Borromean windows of AAABB and its parts, in two-Yukawa wells

Particles move in the three-dimensional continuum at zero total momentum, with H = Σkᵢpᵢ² + gΣxᵢⱼ v(rᵢⱼ), p = −i∇ and v(r) = exp(−2r)/r − exp(−r)/r. Here k = ħ²/2m is 1 for A and 1 for B, and x is 0.5 for AA, 1 for AB and 0.5 for BB. Like particles are bosons. For AAA, AAB, ABB, AAAB, AABB and AAABB, numbered as written, bound the critical g above which H has negative spectrum. Which can be bound while none of their parts is?

Bounds are rounded outwards (lower ones down, upper ones up), which can only narrow a proved window. The table's ratios come from the printed bounds, and are also rounded outwards.

Counting nodes at zero energy shows that p² + gv first binds at g₀ ∈ [2.9232, 2.9233]. So a pair binds at g₀(kᵢ + kⱼ)/x, which is in [11.692, 11.694] for AA, [5.846, 5.847] for AB and [11.692, 11.694] for BB.
If the kinetic energy T is at least Σaᵢⱼpᵢⱼ², with each pᵢⱼ conjugate to rᵢⱼ, then H ≥ 0 for g ≤ g₀ min(a/x). The naive shares (kᵢ + kⱼ)/(number of bodies − 1) drop each pair's overall motion, and Hall and Post's (kᵢ + kⱼ)(mᵢ + mⱼ)/Σm do not. Better still, take a simplex with squared edges Dᵢⱼ, put (Dⱼₗ − Dᵢₗ)/2Dᵢⱼ of each spectator's pₗ into pᵢⱼ, match T whenever pᵢ = −pⱼ and the rest vanish, and tune D until a is nearly proportional to x. Shares and their equations are exact rationals, used unrounded, and decimals of a/x are rounded down. In the other direction, a trial state has negative energy above g = ⟨T⟩/⟨−Σxv⟩.

AAA. For AA, the naive a/x = 2 gives 5.846, and Hall and Post's 8/3 gives 7.795. A Gaussian with ⟨r²⟩ ≈ 8.26 has ⟨T⟩ ≤ 1.091 and ⟨Σxv⟩ ≤ −0.09178, so its energy is negative from g = 11.888.

AAB. For AA and AB, the naive a/x = (2, 1) gives 2.923, and Hall and Post's (8/3, 4/3) gives 3.897. Edges D₁₂ = 26 and D₁₃ = 21 give p₁₂ = (p₁ − p₂)/2 and p₁₃ = (p₁ − p₃)/2 − (5/42)p₂. Matching needs
a₁₂ + (338/441) a₁₃ = 2
(1/4) a₁₂ + (505/441) a₁₃ = 2
so T = (668/841) p₁₂² + (1323/841) (p₁₃² + p₂₃²). Now a/x ≥ (1.588, 1.573), and nothing binds up to 4.598. A Gaussian with ⟨r²⟩ ≈ (9.81, 7.98) has ⟨T⟩ ≤ 1.070 and ⟨Σxv⟩ ≤ −0.1523, so its energy is negative from g = 7.026.

ABB. For AB and BB, the naive a/x = (1, 2) gives 2.923, and Hall and Post's (4/3, 8/3) gives 3.897. Edges D₁₂ = 21 and D₂₃ = 26 give p₁₂ = (p₁ − p₂)/2 + (5/42)p₃ and p₂₃ = (p₂ − p₃)/2. Matching needs
(505/441) a₁₂ + (1/4) a₂₃ = 2
(338/441) a₁₂ + a₂₃ = 2
so T = (1323/841) (p₁₂² + p₁₃²) + (668/841) p₂₃². Now a/x ≥ (1.573, 1.588), and nothing binds up to 4.598. A Gaussian with ⟨r²⟩ ≈ (7.98, 9.81) has ⟨T⟩ ≤ 1.070 and ⟨Σxv⟩ ≤ −0.1523, so its energy is negative from g = 7.026.

AAAB. For AA and AB, the naive a/x = (4/3, 2/3) gives 1.948, and Hall and Post's (2, 1) gives 2.923. Edges D₁₂ = 5 and D₁₄ = 4 give p₁₂ = (p₁ − p₂)/2 and p₁₄ = (p₁ − p₄)/2 − (1/8)(p₂ + p₃). Matching needs
(3/2) a₁₂ + (25/32) a₁₄ = 2
(1/2) a₁₂ + (41/32) a₁₄ = 2
so T = (32/49) (p₁₂² + p₁₃² + p₂₃²) + (64/49) (p₁₄² + p₂₄² + p₃₄²). Now a/x ≥ (64/49, 64/49), and nothing binds up to 3.818. A Gaussian with ⟨r²⟩ ≈ (9.62, 7.77) has ⟨T⟩ ≤ 1.594 and ⟨Σxv⟩ ≤ −0.2735, so its energy is negative from g = 5.829.

AABB. For AA, AB and BB, the naive a/x = (4/3, 2/3, 4/3) gives 1.948, and Hall and Post's (2, 1, 2) gives 2.923. Edges D₁₂ = 26, D₁₃ = 24 and D₃₄ = 26 give p₁₂ = (p₁ − p₂)/2, p₁₃ = (p₁ − p₃)/2 − (1/24)p₂ + (1/24)p₄ and p₃₄ = (p₃ − p₄)/2. Matching needs
a₁₂ + (169/144) a₁₃ = 2
(1/4) a₁₂ + (137/96) a₁₃ + (1/4) a₃₄ = 2
(169/144) a₁₃ + a₃₄ = 2
so T = (73/121) p₁₂² + (144/121) (p₁₃² + p₁₄² + p₂₃² + p₂₄²) + (73/121) p₃₄². Now a/x ≥ (1.206, 1.190, 1.206), and nothing binds up to 3.478. A Gaussian with ⟨r²⟩ ≈ (8.81, 8.13, 8.81) has ⟨T⟩ ≤ 1.625 and ⟨Σxv⟩ ≤ −0.3057, so its energy is negative from g = 5.316.

AAABB. For AA, AB and BB, the naive a/x = (1, 1/2, 1) gives 1.461, and Hall and Post's (8/5, 4/5, 8/5) gives 2.338. Edges D₁₂ = 71, D₁₄ = 63 and D₄₅ = 63 give p₁₂ = (p₁ − p₂)/2, p₁₄ = (p₁ − p₄)/2 − (4/63)(p₂ + p₃) and p₄₅ = (p₄ − p₅)/2. Matching needs
(3/2) a₁₂ + 1.2701 a₁₄ ≈ 2
(1/2) a₁₂ + 1.6391 a₁₄ + (1/4) a₄₅ ≈ 2
(3/2) a₁₄ + a₄₅ = 2
so T ≈ 0.4941 (p₁₂² + p₁₃² + p₂₃²) + 0.9911 (p₁₄² + p₁₅² + p₂₄² + p₂₅² + p₃₄² + p₃₅²) + 0.5133 p₄₅². Now a/x ≥ (0.9882, 0.9911, 1.026), and nothing binds up to 2.888. A Gaussian with ⟨r²⟩ ≈ (9.07, 8.10, 8.16) has ⟨T⟩ ≤ 2.163 and ⟨Σxv⟩ ≤ −0.4889, so its energy is negative from g = 4.425.

Sums of correlated Gaussians (their number and time in brackets) give upper bounds. The last column is the critical g relative to the g at which one of the cluster's pairs first binds, so it is at most 1.
cluster | critical g ≥ | ≤, small basis | ≤, large basis | ratio
AAA | 7.795 | 9.383 (8, 0.4 s) | 9.363 (32, 6.1 s) | [0.666, 0.801]
AAB | 4.598 | 5.458 (8, 0.1 s) | 5.407 (32, 2.1 s) | [0.786, 0.925]
ABB | 4.598 | 5.455 (8, 0.2 s) | 5.407 (32, 2.6 s) | [0.786, 0.925]
AAAB | 3.818 | 4.856 (6, 0.5 s) | 4.805 (28, 9.6 s) | [0.652, 0.822]
AABB | 3.478 | 4.451 (10, 0.5 s) | 4.428 (48, 20 s) | [0.594, 0.758]
AAABB | 2.888 | 3.848 (6, 2.0 s) | 3.817 (28, 41 s) | [0.493, 0.653]
AAA is bound with no bound part for 9.363 < g ≤ 11.692. AAB is bound with no bound part for 5.407 < g ≤ 5.846. ABB is bound with no bound part for 5.407 < g ≤ 5.846. AAAB has negative spectrum before any pair does, but AAB is only excluded up to 4.598, so which of them binds first is undecided. AABB is bound with no bound part for 4.428 < g ≤ 4.598. AAABB has negative spectrum before any pair does, but AABB is only excluded up to 3.478, so which of them binds first is undecided.